A particle in a polyiamond of 40 triangles

·· ·· ·· ·· ·· ·· ·· ·· ·· ▲A ·· ·· ··
·· ·· ·· ·· ·· ·· ·· ·· ▲B ▼C ▲D ▼E ··
·· ·· ·· ·· ·· ▲F ▼G ▲H ▼I ▲J ▼K ▲L ··
·· ·· ·· ·· ▲M ▼N ▲O ▼P ▲Q ▼R ▲S ▼T ▲U
▼V ▲W ▼X ▲Y ▼Z ▲a ▼b ▲c ▼d ▲e ▼f ▲g ··
·· ·· ·· ·· ·· ▼h ▲i ▼j ▲k ▼l ▲m ▼n ··

These equilateral triangles of side 1 are joined along their common edges. Bound the lowest eigenvalue λ₁ of the continuum −∇² with hard walls. Then enclose the next levels.

Bounds are rounded outwards (lower ones down, upper ones up), and the tabulated levels μ are rounded down. Gaps and ratios come from the printed bounds.

The area is 10√3, so Faber–Krahn gives λ₁ ≥ 1.048. Along the three lattice directions, chord lengths ℓ are at most (6, 5, 4) in b, c and d; (5, 5, 4) in O, P, Q and R; (6, 4, 4) in e and f. Each chord costs at least π²/ℓ², |∇ψ|² is 2/3 of the three squared derivatives' sum, and no triangle, listed or not, has a smaller Σ1/ℓ² than the first, so λ₁ ≥ (2π²/3)(1/36 + 1/25 + 1/16) ≥ 0.8571.

Crouzeix–Raviart functions are linear on each triangle and match only at edge midpoints. Their lowest level μ obeys μu = 16u − 4s, where s sums u over the other edges of an edge's two triangles. By Collatz–Wielandt, the largest s/u for any positive u on the 49 inner edges bounds μ from below:

edge | u | s | s/u ≤
AC | 11 | 19 + 21 = 40 | 3.637
BC | 19 | 11 + 35 + 21 = 67 | 3.527
BI | 35 | 19 + 53 + 57 = 129 | 3.686
CD | 21 | 11 + 19 + 15 + 32 = 77 | 3.667
DE | 15 | 21 + 32 = 53 | 3.534
DK | 32 | 21 + 15 + 52 + 30 = 118 | 3.688
FG | 17 | 26 + 37 = 63 | 3.706
FN | 26 | 17 + 27 + 52 = 96 | 3.693
GH | 37 | 17 + 53 + 67 = 137 | 3.703
HI | 53 | 35 + 37 + 67 + 57 = 196 | 3.699
HP | 67 | 37 + 53 + 73 + 84 = 247 | 3.687
IJ | 57 | 35 + 53 + 52 + 71 = 211 | 3.702
JK | 52 | 32 + 57 + 71 + 30 = 190 | 3.654
JR | 71 | 57 + 52 + 84 + 70 = 263 | 3.705
KL | 30 | 32 + 52 + 27 = 111 | 3.700
LT | 27 | 30 + 47 + 20 = 97 | 3.593
MN | 27 | 26 + 21 + 52 = 99 | 3.667
MZ | 21 | 27 + 16 + 32 = 75 | 3.572
NO | 52 | 26 + 27 + 73 + 66 = 192 | 3.693
OP | 73 | 67 + 52 + 66 + 84 = 269 | 3.685
Ob | 66 | 52 + 73 + 52 + 67 = 244 | 3.697
PQ | 84 | 67 + 73 + 84 + 86 = 310 | 3.691
QR | 84 | 71 + 84 + 86 + 70 = 311 | 3.703
Qd | 86 | 84 + 84 + 76 + 74 = 318 | 3.698
RS | 70 | 71 + 84 + 47 + 57 = 259 | 3.700
ST | 47 | 27 + 70 + 57 + 20 = 174 | 3.703
Sf | 57 | 70 + 47 + 59 + 35 = 211 | 3.702
TU | 20 | 27 + 47 = 74 | 3.700
VW | 1 | 2 | 2.000
WX | 2 | 1 + 5 = 6 | 3.000
XY | 5 | 2 + 16 = 18 | 3.600
YZ | 16 | 21 + 5 + 32 = 58 | 3.625
Za | 32 | 21 + 16 + 52 + 27 = 116 | 3.625
ab | 52 | 66 + 32 + 27 + 67 = 192 | 3.693
ah | 27 | 32 + 52 + 15 = 99 | 3.667
bc | 67 | 66 + 52 + 76 + 54 = 248 | 3.702
cd | 76 | 86 + 67 + 54 + 74 = 281 | 3.698
cj | 54 | 67 + 76 + 27 + 30 = 200 | 3.704
de | 74 | 86 + 76 + 59 + 51 = 272 | 3.676
ef | 59 | 57 + 74 + 51 + 35 = 217 | 3.678
el | 51 | 74 + 59 + 29 + 25 = 187 | 3.667
fg | 35 | 57 + 59 + 13 = 129 | 3.686
gn | 13 | 35 + 11 = 46 | 3.539
hi | 15 | 27 + 27 = 54 | 3.600
ij | 27 | 54 + 15 + 30 = 99 | 3.667
jk | 30 | 54 + 27 + 29 = 110 | 3.667
kl | 29 | 51 + 30 + 25 = 106 | 3.656
lm | 25 | 51 + 29 + 11 = 91 | 3.640
mn | 11 | 13 + 25 = 38 | 3.455

So μ ≥ 16 − 4×63/17 = 20/17, from FG. Liu's bound 1/λ₁ ≤ 1/μ + (0.1893h)² allows for what such functions miss on triangles of side h. With h = 1 it gives λ₁ ≥ 1.128. From above, take a continuous piecewise linear ψ with these values on the lattice with h = 1/2, where dots lie on the wall:

                                         ·
                                       ·   ·
                                     ·   1   ·   ·   ·
                                   ·   3   3   1   ·
                         ·   ·   ·   6   7   5   ·
                       ·   4   7  10  11  10   5   ·
                     ·   6  11  14  16  14  10   5   ·
                   ·   6  12  16  18  18  14   7   2   ·
 ·   ·   ·   ·   ·   4  10  15  19  19  16  10   ·   ·   ·
   ·   0   0   0   2   6  11  15  17  16  12   6   ·
     ·   ·   ·   ·   ·   6  10  12  13  11   7   3   ·
                       ·   4   6   7   6   5   3   ·
                         ·   ·   ·   ·   ·   ·   ·

With Σψ² = 6133 and Σψψ′ = 16805 over neighbouring pairs, λ₁ ≤ 32(18399 − 16805)/(18399 + 16805) ≤ 1.449. On finer meshes, the same two methods give:

h | edges | μ | lower | upper | gap/upper | time
1/2 | 218 | 1.3239 | 1.308 | 1.438 | 9.0% | 10 ms
1/4 | 916 | 1.3524 | 1.348 | 1.393 | 3.2% | 20 ms
1/8 | 3752 | 1.3631 | 1.362 | 1.378 | 1.2% | 60 ms
1/16 | 15184 | 1.36718 | 1.3669 | 1.3728 | 0.43% | 1.2 s (also bounding λ₂ to λ₉)

The finest mesh also proves λ₂ ≥ ρ = 3.04. For a normalized trial state u of energy Λ < ρ and a field σ with div σ = −Λu, let η² = ∫|σ − ∇u|². Lehmann–Goerisch gives 1/λ₁ ≤ 1/Λ + ρη²/(Λ²(ρ − Λ)).

degree | triangles | η² | lower | upper Λ | gap/upper | time
2 | 160 | 0.0101 | 1.358 | 1.3771 | 1.4% | 20 ms
4 | 160 | 0.0024 | 1.3669 | 1.37131 | 0.32% | 30 ms
2 | 280, graded | 0.0015 | 1.3684 | 1.3712 | 0.20% | 30 ms
4 | 400, graded | 1.2×10⁻⁵ | 1.369784 | 1.369806 | 0.0016% | 70 ms

With λ₆ ≥ 6.54 and five trial states of degree 4, the matrix form of the same bound gives:

level | Liu, h = 1/16 | lower | upper | upper over λ₁'s
2 | 3.042 | 3.04879 | 3.04887 | 2.23
3 | 3.603 | 3.61092 | 3.61101 | 2.64
4 | 5.308 | 5.31884 | 5.31898 | 3.88
5 | 6.181 | 6.2032 | 6.2064 | 4.53